Quantum Max Cut on a graph with 7 vertices and 10 edges

On 7 qubits, hᵢⱼ = (1 − SWAPᵢⱼ)/2 projects on a singlet. Bound the top eigenvalue λ of Σ hᵢⱼ over the 10 edges 1–2, 1–4, 2–3, 2–4, 3–4, 3–6, 4–5, 5–6, 5–7, 6–7.

Bounds are rounded outwards (lower ones down, upper ones up). Percentages come from the printed bounds, and the share of λ that the matching achieves is rounded down.

Any state's score bounds λ from below. A maximum cut, {1,3,5,7} | {2,4,6}, misses 2–4, 5–7, and scores 8/2 as a product state. Singlets on the matching 1–4, 3–6, 5–7 leave 1/4 on the other edges, and score 3 + 7/4 = 4.75.

From above, a star of d edges has Σh ≤ (d+1)/2, so the positive parts of 2⟨h⟩ − 1 form a fractional matching. Its dual, yᵢ + yⱼ ≥ 1 with y = 1/2 on every vertex, gives λ ≤ (10 + 3.5)/2 = 6.75.

Squares of Hermitian operators are nonnegative, and expand by h² = h and {hᵢⱼ, hᵢₖ} = (hᵢⱼ + hᵢₖ − hⱼₖ)/2.
  (4 − 3h₁₂ − 2h₂₃ − h₂₄)² = 16 − 10.5h₁₂ − 8h₂₃ − 4.5h₂₄ − 3h₁₃ − 1.5h₁₄ − h₃₄, weight 7
  (6 − 3h₂₃ − 2h₃₄ − 4h₃₆)² = 36 − 18h₂₃ − 13h₃₄ − 22h₃₆ − 3h₂₄ − 6h₂₆ − 4h₄₆, weight 14
  (7 − h₁₄ − 2h₃₄ − 6h₄₅)² = 49 − 9h₁₄ − 17h₃₄ − 39h₄₅ − h₁₃ − 3h₁₅ − 6h₃₅, weight 7
  (3 − 2(h₁₂ + h₁₄ + h₂₄))² = 9 − 6(h₁₂ + h₁₄ + h₂₄), weight 39
  (3 − 2(h₅₆ + h₅₇ + h₆₇))² = 9 − 6(h₅₆ + h₅₇ + h₆₇), weight 51
The weighted sum is ≥ 0, with constant 7×16 + 14×36 + 7×49 + 39×9 + 51×9 = 1769. Dropping non-edges, each coefficient of −h should reach 308:
  1–2: 7×10.5 + 39×6 = 307.5, short by 0.5
  1–4: 7×1.5 + 7×9 + 39×6 = 307.5, short by 0.5
  2–3: 7×8 + 14×18 = 308
  2–4: 7×4.5 + 14×3 + 39×6 = 307.5, short by 0.5
  3–4: 7×1 + 14×13 + 7×17 = 308
  3–6: 14×22 = 308
  4–5: 7×39 = 273, short by 35
  5–6: 51×6 = 306, short by 2
  5–7: 51×6 = 306, short by 2
  6–7: 51×6 = 306, short by 2
Since h ≤ 1, λ ≤ (1769 + 42.5)/308 < 5.8815.

Diagonalization certifies 5.49385 ≤ λ ≤ 5.49386. Measured from the lower end, the stars are 23% off and these squares 7.1%. At level k of a hierarchy, a semidefinite program finds the best sum of squares of degree-k polynomials in Paulis or swaps:
  Pauli level 1 (21 moments): λ ≤ 7.3253, 33% off
  swap level 1 (126 moments): λ ≤ 5.5915, 1.8% off
  Pauli level 2 (126 moments): λ ≤ 5.5373, 0.79% off
  swap level 2 (231 moments, 2 s): λ ≤ 5.49386, <0.001% off

Uncertified ⟨h⟩ at swap level 1 (in brackets, the top eigenstate): 0.80 (0.88) on 1–2, 0.56 (0.49) on 1–4, 0.64 (0.59) on 2–3, 0.12 (0.10) on 2–4, 0.54 (0.59) on 3–4, 0.72 (0.70) on 3–6, 0.77 (0.78) on 4–5, 0.53 (0.67) on 5–6, 0.44 (0.29) on 5–7, 0.48 (0.42) on 6–7. The relaxation puts 7.625 on the 21 pairs within {1…7}, where a total spin ≥ 1/2 allows (7 − 1)(7 + 3)/8 = 7.5. That constraint alone gives 5.5654, closing 27% of the gap.

Total spin 7/2 scores 0. For each lower total spin S, the top eigenvalue, and its bound from swap level 1 with ⟨hS²⟩ = S(S+1)⟨h⟩ imposed:
  S = 5/2, irrep [6,1], dimension 7 − 1 = 6: 2.744; bound 2.745
  S = 3/2, irrep [5,2], dimension 21 − 7 = 14: 4.563; bound 4.619
  S = 1/2, irrep [4,3], dimension 35 − 21 = 14: 5.494; bound 5.562
Only S = 1/2 has a bound reaching λ.

By the printed squares alone, the matching achieves 4.75/5.8815 ≥ 80.7% of λ.